Sturmian bounds for Be₂H₄¹¹⁺ as a piece of the square lattice

Nuclei 1–6, of charges 1, 4, 1, 1, 1, 4, are fixed in the xy plane at (0,0), (0,1), (1,1), (1,2), (2,0) and (2,1), in units of 0.5. An electron in ℝ³, at distances r₁, …, r₆ from them, has H = −½Δ − 1/r₁ − 4/r₂ − 1/r₃ − 1/r₄ − 1/r₅ − 4/r₆ in atomic units. We enclose its ground energy E.

Bounds are rounded outwards (lower ones down, upper ones up), and the ratios Mv/v up for E's lower bound and down for its upper one. Gaps and percentages of −E come from the printed bounds.

The point group C₂v makes the sites within {1,5} and {2,6} equivalent. The table gives the distances Rᵢⱼ, the potential of the other charges Zⱼ, and ⟨H⟩ (rounded up) in each nucleus's own 1s orbital. Distances, overlaps and matrices are shown rounded, but used unrounded.
site | to 1 | to 2 | to 3 | to 4 | to 5 | to 6 | Σ Zⱼ/Rᵢⱼ | 1s energy
1 | 0 | 0.5 | 0.707 | 1.12 | 1 | 1.12 | 14.9 | −9.10
2 | 0.5 | 0 | 0.5 | 0.707 | 1.12 | 1 | 10.3 | −18.0
3 | 0.707 | 0.5 | 0 | 0.5 | 0.707 | 0.5 | 20.8 | −10.2
4 | 1.12 | 0.707 | 0.5 | 0 | 1.12 | 0.707 | 15.1 | −9.39
Site 2 gives E ≤ −18.0, and merging all 12 units of charge gives E ≥ −72.

In the inner product of −½Δ + k²/2, k/rᵢ = Σₙ Pᵢₙ/n, where Pᵢₙ projects on the n² Sturmians of shell n about site i (hydrogen orbitals, all with exponent k). So H ≥ −k²/2 exactly when K = Σ ZᵢPᵢₙ/n is at most k (Birman–Schwinger). Past shell N, replacing 1/n by 1/(N+1) raises K and gives a lower bound on E, while replacing it by 0 gives an upper bound. As Σₙ Pᵢₙ = 1, either leaves a finite matrix.

For N = 1, K ≤ 6 + ½Σ ZᵢPᵢ₁, and that sum's nonzero eigenvalues are those of Mᵢⱼ = S(Rᵢⱼ)Zⱼ, with the overlap S(R) = (1+kR)e^(−kR). For a positive v, the top one lies between the least and greatest (Mv)ᵢ/vᵢ (Collatz–Wielandt). At k = 8.1, S(0.5) = 0.088, S(0.707) = 0.022, S(1) = 0.0028 and S(1.12) = 0.0012. Here are M, with its columns summed over equivalent sites, and a v:
M | 1,5 | 2,6 | 3 | 4 | v | Mv/v
1 | 1.003 | 0.357 | 0.022 | 0.001 | 1 | 1.740
2 | 0.089 | 4.011 | 0.088 | 0.022 | 2 | 4.111
3 | 0.044 | 0.704 | 1 | 0.088 | 1 | 2.540
4 | 0.002 | 0.175 | 0.088 | 1 | 1 | 1.441
So K ≤ 6 + 4.111/2 ≤ 8.1, and E ≥ −32.805.
For the upper bound, K ≥ Σ ZᵢPᵢ₁. At k = 4.6, S(0.5) = 0.331, S(0.707) = 0.164, S(1) = 0.056 and S(1.12) = 0.036. Here are M, with its columns summed over equivalent sites, and a v:
M | 1,5 | 2,6 | 3 | 4 | v | Mv/v
1 | 1.056 | 1.467 | 0.164 | 0.036 | 1 | 5.821
2 | 0.367 | 4.225 | 0.331 | 0.164 | 3 | 4.622
3 | 0.329 | 2.647 | 1 | 0.331 | 2 | 5.300
4 | 0.072 | 1.316 | 0.331 | 1 | 1 | 5.680
So K reaches 4.622 ≥ 4.6, and E ≤ −10.58.

More shells, with k tuned, give these bounds in interval arithmetic. Only functions invariant under C₂v are needed, as the ground state is positive.
N | functions | tail 12/(N+1) | lower | upper | gap/(−E) | time
1 | 4 | 6 | −32.2 | −10.9 | 109% | 20 ms
2 | 14 | 4 | −23.4 | −14.4 | 46% | 20 ms
3 | 34 | 3 | −20.9 | −17.3 | 18% | 20 ms
4 | 66 | 12/5 | −20.1 | −18.6 | 7.7% | 30 ms
6 | 180 | 12/7 | −19.73 | −19.26 | 2.4% | 70 ms
8 | 380 | 4/3 | −19.64 | −19.41 | 1.2% | 0.2 s
12 | 1134 | 12/13 | −19.580 | −19.504 | 0.39% | 2.0 s
14 | 1736 | 4/5 | −19.570 | −19.519 | 0.26% | 4.4 s
From N = 8 to 14 the gap falls like N^−2.7. The upper bound passes site 2's −18.0 by N = 4. An uncertified Ritz calculation in 294 Gaussians gives −19.550.

A cut only misprices the weight beyond it. Here, uncertified, are the N = 14 trial state's weights ⟨Pᵢₙ⟩ in percent, the Gaussians' ⟨1/rᵢ⟩ = −∂E/∂Zᵢ, and the same derivative of the N = 2 lower bound.
site | n=1 | 2 | 3 | 4 | 5 | n>5 | ⟨1/rᵢ⟩ | at N=2
1 | 4.9 | 21.6 | 30.6 | 17.7 | 10.8 | 14.4 | 1.46 | 2.24
2 | 37.4 | 18.3 | 15.4 | 13.2 | 6.8 | 8.9 | 2.46 | 4.03
3 | 32.4 | 35.6 | 23.4 | 1.1 | 3.4 | 4.1 | 2.53 | 2.60
4 | 6.3 | 27.0 | 37.1 | 15.1 | 5.7 | 8.8 | 1.62 | 2.17
So ⟨−½Δ⟩ ≈ −19.55 + 2×1.46 + 8×2.46 + 2.53 + 1.62 ≈ 7.2. Cutting only some sites from 8 shells to 2 drops the lower bound from −19.64 to −21.52 for {2,6} (9.6% of −E), −20.22 for {1,5} (3.0%), −19.83 for {4} (0.97%) and −19.72 for {3} (0.41%).

Multiplying every length by t, at N = 8, with the nuclear repulsion U ≥ 74.08/t:
t | E | gap/(−E) | E + U at least
0.25 | [−43.185, −43.140] | 0.10% | 253
0.5 | [−30.067, −29.990] | 0.26% | 118
0.75 | [−23.51, −23.37] | 0.60% | 75.2
1 | [−19.64, −19.41] | 1.2% | 54.4
1.25 | [−17.17, −16.81] | 2.1% | 42.0
1.5 | [−15.55, −14.99] | 3.7% | 33.8
2 | [−13.8, −12.6] | 9.5% | 23.2
E rises with t (Lieb–Simon), so each row's lower bound holds out to the next, starting from −72 at t = 0. That keeps E + U above Be³⁺'s −8 for all t ≤ 2.